Sturmian bounds for Be₂LiH₄¹⁴⁺ as a piece of the triangular lattice

Nuclei 1–7, of charges 3, 1, 1, 4, 4, 1, 1, are fixed in the xy plane at (0,1), (0,3), (1,0), (1,2), (2,1), (3,2) and (5,2), with x in units of 0.3 and y in units of 0.3√3. An electron in ℝ³, at distances r₁, …, r₇ from them, has H = −½Δ − 3/r₁ − 1/r₂ − 1/r₃ − 4/r₄ − 4/r₅ − 1/r₆ − 1/r₇ in atomic units. We enclose its ground energy E.

Bounds are rounded outwards (lower ones down, upper ones up), and the ratios Mv/v up for E's lower bound and down for its upper one. Gaps and percentages of −E come from the printed bounds.

The point group is Cs, and no two sites are equivalent. The table gives the distances Rᵢⱼ, the potential of the other charges Zⱼ, and ⟨H⟩ (rounded up) in each nucleus's own 1s orbital. Distances, overlaps and matrices are shown rounded, but used unrounded.
site | to 1 | to 2 | to 3 | to 4 | to 5 | to 6 | to 7 | Σ Zⱼ/Rᵢⱼ | 1s energy
1 | 0 | 1.04 | 0.6 | 0.6 | 0.6 | 1.04 | 1.59 | 17.6 | −20.8
2 | 1.04 | 0 | 1.59 | 0.6 | 1.2 | 1.04 | 1.59 | 15.1 | −10.6
3 | 0.6 | 1.59 | 0 | 1.04 | 0.6 | 1.2 | 1.59 | 17.6 | −11.2
4 | 0.6 | 0.6 | 1.04 | 0 | 0.6 | 0.6 | 1.2 | 16.8 | −24.3
5 | 0.6 | 1.2 | 0.6 | 0.6 | 0 | 0.6 | 1.04 | 16.8 | −24.3
6 | 1.04 | 1.04 | 1.2 | 0.6 | 0.6 | 0 | 0.6 | 19.7 | −11.8
7 | 1.59 | 1.59 | 1.59 | 1.2 | 1.04 | 0.6 | 0 | 12.0 | −9.70
Site 4 gives E ≤ −24.3, and merging all 15 units of charge gives E ≥ −112.5.

In the inner product of −½Δ + k²/2, k/rᵢ = Σₙ Pᵢₙ/n, where Pᵢₙ projects on the n² Sturmians of shell n about site i (hydrogen orbitals, all with exponent k). So H ≥ −k²/2 exactly when K = Σ ZᵢPᵢₙ/n is at most k (Birman–Schwinger). Past shell N, replacing 1/n by 1/(N+1) raises K and gives a lower bound on E, while replacing it by 0 gives an upper bound. As Σₙ Pᵢₙ = 1, either leaves a finite matrix.

For N = 1, K ≤ 7.5 + ½Σ ZᵢPᵢ₁, and that sum's nonzero eigenvalues are those of Mᵢⱼ = S(Rᵢⱼ)Zⱼ, with the overlap S(R) = (1+kR)e^(−kR). For a positive v, the top one lies between the least and greatest (Mv)ᵢ/vᵢ (Collatz–Wielandt). At k = 9.7, S(0.6) = 0.020 and the rest are under 0.0005. Here are M and a v:
M | 1 | 2 | 3 | 4 | 5 | 6 | 7 | v | Mv/v
1 | 3 | <0.001 | 0.020 | 0.081 | 0.081 | <0.001 | <0.001 | 1 | 3.184
2 | 0.001 | 1 | <0.001 | 0.081 | <0.001 | <0.001 | <0.001 | 1 | 1.084
3 | 0.061 | <0.001 | 1 | 0.002 | 0.081 | <0.001 | <0.001 | 1 | 1.144
4 | 0.061 | 0.020 | <0.001 | 4 | 0.081 | 0.020 | <0.001 | 1 | 4.183
5 | 0.061 | <0.001 | 0.020 | 0.081 | 4 | 0.020 | <0.001 | 1 | 4.183
6 | 0.001 | <0.001 | <0.001 | 0.081 | 0.081 | 1 | 0.020 | 1 | 1.185
7 | <0.001 | <0.001 | <0.001 | <0.001 | 0.002 | 0.020 | 1 | 1 | 1.023
So K ≤ 7.5 + 4.183/2 ≤ 9.7, and E ≥ −47.045.
For the upper bound, K ≥ Σ ZᵢPᵢ₁. At k = 5.1, S(0.6) = 0.190, S(1.04) = 0.031, S(1.2) = 0.016 and S(1.59) = 0.0028. Here are M and a v:
M | 1 | 2 | 3 | 4 | 5 | 6 | 7 | v | Mv/v
1 | 3 | 0.031 | 0.190 | 0.761 | 0.761 | 0.031 | 0.003 | 4 | 5.165
2 | 0.094 | 1 | 0.003 | 0.761 | 0.063 | 0.031 | 0.003 | 1 | 5.625
3 | 0.571 | 0.003 | 1 | 0.126 | 0.761 | 0.016 | 0.003 | 1 | 8.516
4 | 0.571 | 0.190 | 0.031 | 4 | 0.761 | 0.190 | 0.016 | 5 | 5.491
5 | 0.571 | 0.016 | 0.190 | 0.761 | 4 | 0.190 | 0.031 | 6 | 5.113
6 | 0.094 | 0.031 | 0.016 | 0.761 | 0.761 | 1 | 0.190 | 2 | 5.400
7 | 0.008 | 0.003 | 0.003 | 0.063 | 0.126 | 0.190 | 1 | 0 | –
So K reaches 5.113 ≥ 5.1, and E ≤ −13.005.

More shells, with k tuned, give these bounds in interval arithmetic. Only functions invariant under Cs are needed, as the ground state is positive.
N | functions | tail 15/(N+1) | lower | upper | gap/(−E) | time
1 | 7 | 15/2 | −45.7 | −13.5 | 120% | 30 ms
2 | 28 | 5 | −31.7 | −19.4 | 46% | 20 ms
3 | 70 | 15/4 | −28.5 | −23.6 | 18% | 30 ms
4 | 140 | 3 | −27.7 | −25.4 | 8.5% | 40 ms
6 | 392 | 15/7 | −27.19 | −26.62 | 2.1% | 0.1 s
8 | 840 | 5/3 | −27.09 | −26.86 | 0.85% | 0.4 s
10 | 1540 | 15/11 | −27.06 | −26.93 | 0.48% | 1.9 s
From N = 6 to 10 the gap falls like N^−2.9. The upper bound passes site 4's −24.3 by N = 4. An uncertified Ritz calculation in 382 Gaussians gives −27.01.

A cut only misprices the weight beyond it. Here, uncertified, are the N = 10 trial state's weights ⟨Pᵢₙ⟩ in percent, the Gaussians' ⟨1/rᵢ⟩ = −∂E/∂Zᵢ, and the same derivative of the N = 2 lower bound.
site | n=1 | 2 | 3 | 4 | 5 | 6 | 7 | 8 | n>8 | ⟨1/rᵢ⟩ | at N=2
1 | 13.4 | 29.3 | 35.5 | 14.1 | 2.5 | 1.6 | 0.9 | 0.6 | 2.1 | 2.15 | 2.67
2 | 0.4 | 4.1 | 17.0 | 29.9 | 24.7 | 11.6 | 4.2 | 2.1 | 6.0 | 1.15 | 2.26
3 | 1.3 | 10.2 | 28.8 | 31.8 | 14.8 | 5.0 | 2.2 | 1.4 | 4.5 | 1.37 | 2.30
4 | 37.2 | 30.0 | 21.4 | 6.9 | 1.5 | 0.9 | 0.6 | 0.3 | 1.2 | 3.00 | 4.48
5 | 38.2 | 30.6 | 20.5 | 6.3 | 1.5 | 0.9 | 0.6 | 0.3 | 1.1 | 3.04 | 4.52
6 | 3.0 | 18.4 | 39.3 | 27.0 | 6.0 | 2.1 | 1.0 | 0.7 | 2.5 | 1.64 | 2.37
7 | <0.1 | 0.3 | 2.9 | 13.0 | 28.4 | 28.5 | 12.8 | 5.0 | 9.1 | 0.867 | 2.23
So ⟨−½Δ⟩ ≈ −27.01 + 3×2.15 + 1.15 + 1.37 + 4×3.00 + 4×3.04 + 1.64 + 0.867 ≈ 8.6. Cutting only some sites from 8 shells to 2 drops the lower bound from −27.09 to −27.86 for {7} (2.9% of −E), −27.63 for {2} (2.0%), −27.59 for {1} (1.9%), −27.50 for {4} (1.5%), −27.49 for {5} (1.5%), −27.48 for {3} (1.4%) and −27.33 for {6} (0.89%).

Taking one nucleus away, with the others fixed, releases its repulsion less the rise in E:
removed | N | new E | repulsion lost | net energy released
1 | 9 | [−21.44, −21.28] | [52.66, 52.67] | [46.88, 47.18]
2 | 9 | [−25.94, −25.79] | [15.10, 15.11] | [13.83, 14.12]
3 | 9 | [−25.72, −25.57] | [17.60, 17.61] | [16.11, 16.40]
4 | 9 | [−18.58, −18.43] | [67.18, 67.19] | [58.55, 58.84]
5 | 9 | [−18.48, −18.31] | [67.18, 67.19] | [58.43, 58.74]
6 | 9 | [−25.47, −25.31] | [19.68, 19.69] | [17.93, 18.23]
7 | 9 | [−26.20, −26.06] | [11.99, 12.00] | [10.99, 11.27]
These bounds don't decide whether losing 4 or 5 releases most.